The lowest [3,1]P° level of four electrons on a many-valley donor of charge 6, by projecting the repulsion

In an isotropic effective-mass model, four electrons with spin and valley labels are bound to a fixed charge Z = 6. In the continuum and in effective hartree, H = Σᵢ(pᵢ²/2 − 6/rᵢ) + Σᵢ<ⱼ 1/rᵢⱼ. The sector [3,1]P° has an orbital function of Young symmetry [3,1] (three electrons can share an orbital, but not four), L = 1 and odd parity, with multiplets at E₁ ≤ E₂ ≤ …. Enclose E₁.

Bounds and ranges are rounded outwards (lower ends down, upper ends up), with the blocks' levels rounded down. The shares kept and each step's gap come from the printed numbers.

Without repulsion the orbitals lie at −18/n², and [3,1]P° begins with 1s³2p at −58.5; 1s³3p at −56. So E₁ ≥ −58.5. As Z → ∞ the lowest level becomes 1s³2p. The hydrogenic Slater integrals of 1s³2p, in units of Z, are F⁰ = 5/8 for 1s²; F⁰ = 59/243, G¹ = 112/2187 for 1s2p.

For a projector P on pair functions, Cauchy–Schwarz gives 1/r₁₂ ≥ P(P r₁₂ P)⁻¹P (Bazley). With a single function this replaces ⟨1/r₁₂⟩ by 1/⟨r₁₂⟩. At Z = 6 the six pairs of 1s³2p [3,1]P° are:
pair | number | ⟨1/r₁₂⟩ | ⟨r₁₂⟩ | share kept
1s² [2]S | 3 | F⁰ = 3.750 | 0.3646 | 73%
1s2p [1,1]P° | 2 | F⁰ − G¹/3 = 1.354 | 0.8969 | 82%
1s2p [2]P° | 1 | F⁰ + G¹/3 = 1.559 | 0.8514 | 75%
Summed over pairs, that keeps 11.6 of a repulsion of 15.5.

Let P cover all pairs from 1s, 2p, so that an electron outside this set feels no repulsion. Lower all omitted orbitals of each l to the first of them, written for instance ≥3p (Fox). This comparison Hamiltonian splits into blocks. The inner block, with all four in the set, has three states, starting at −46.838. The others have infinitely degenerate levels. Here are the lowest few, one for each symmetry of the core, which is named by its largest component:
1s³ [3]S + ≥3p: −45.742 − 18/9 ≥ −47.742
1s²2p [2,1]P° + ≥2s: −35.488 − 18/4 ≥ −39.988
The first undercuts −46.838, so E₁ ≥ −47.742.

Next we add hydrogenic shells or compact orbitals r^(l+j) exp(−12r), j = 0, 1, …, whose one-electron levels are also replaced by lower bounds. Compact (1,1) means one s and one p in all. At each step E₁ lies above the lesser of the two block columns, and below full CI in the same orbitals, all verified in interval arithmetic. Gaps are relative to 13.791, the best CI energy's rise above −58.5, and times leave out the integrals and the other moves.
step | added | states | inner block's lowest level | lowest other block | CI | gap | seconds | other moves tried, and their gaps
1 | 1s, 2p | 3 | −46.838 | [3]S + ≥3p at −47.742 | −42.985 | 34% | 0.1 | –
2 | 3p–4p | 48 | −46.971 | [3]S + ≥5p at −46.441 | −43.892 | 22% | 0.06 | compact (1,1): 23%
3 | compact (1,1) | 232 | −45.706 | [3]S + ≥5p at −45.170 | −44.189 | 11% | 0.1 | 5p: 22%
4 | compact (2,2,1) | 1265 | −45.184 | [3]S + ≥5p at −44.666 | −44.526 | 4.8% | 0.4 | 5p: 11%
5 | compact (3,3,2,1) | 5352 | −44.988 | [3]S + ≥5p at −44.493 | −44.656 | 2.4% | 1.8 | 5p: 4.8%; 3d: 4.7%
6 | compact (5,4,3,2) | 18216 | −44.904 | [3]S + ≥5p at −44.427 | −44.708 | 1.4% | 4.3 | 5p: 2.4%; 3d: 2.3%
7 | 3d | 24526 | −44.894 | [3]S + ≥5p at −44.426 | −44.709 | 1.3% | 5.8 | 5p: 1.4%
8 | 4d | 32377 | −44.893 | [3]S + ≥5p at −44.426 | −44.709 | 1.3% | 7.2 | 5p: 1.3%
Step 2 moves the limiting block's ≥3p to ≥5p, worth 18(1/9 − 1/25) = 1.28, and the bound, now set by the inner block, gains 0.771. Thus −44.893 ≤ E₁ ≤ −44.709, from step 8.

These diagnostics are uncertified, and use unrounded values. The last CI state's repulsion of 12.0 comes mainly from the pair symmetries below. The fourth column is the share that the projection misses in each step's own CI state. The last is how far the lowest inner level, whichever state that then is, falls if this symmetry's repulsion is dropped.
symmetry | pairs | repulsion | missed at steps 1–8 | fall
[2]S | 3.00 | 9.64 | 27%, 26%, 6.5%, 2.9%, 2.0%, 1.6%, 1.6%, 1.6% | 10.3
[1,1]P° | 2.00 | 1.52 | 18%, 3.3%, 2.7%, 2.0%, 1.4%, 0.94%, 0.49%, 0.44% | 1.92
[2]P° | 1.00 | 0.814 | 25%, 4.6%, 3.7%, 2.6%, 1.8%, 1.3%, 0.88%, 0.82% | 0.988
In all 0.17 is missed, 92% of it in [2]S pairs, against a last gap of 0.184. Traces aside, the CI state (in brackets, the inner block's) has 2.997 (2.997) s and 1.003 (1.002) p electrons, and in unscreened orbitals it includes 57% (60%) 1s³2p and 38% (35%) 1s³3p.

The [3,1]P° continuum starts at the lowest [3]S level of three electrons, which a separate calculation puts in [−43.56, −43.55]. So E₁ is bound by 1.14 to 1.35. With the inner block's next level in place of its lowest, the lower bound on E₂ first clears −44.709 at step 4, with −44.666, and reaches −44.426 at step 7, which proves E₂ − E₁ ≥ 0.283.

Beyond first order, Δ = E₁ + (13/8)Z² − 2.58632Z lies in [−1.911, −1.726]. Projection and CI at other charges give:
Z = 4 (1s, 2p–7p + 14 compact): E₁ in [−17.520, −17.417], Δ in [−1.866, −1.762]
Z = 10 (1s, 2p–3p + 25 compact): E₁ in [−138.595, −138.332], Δ in [−1.959, −1.695]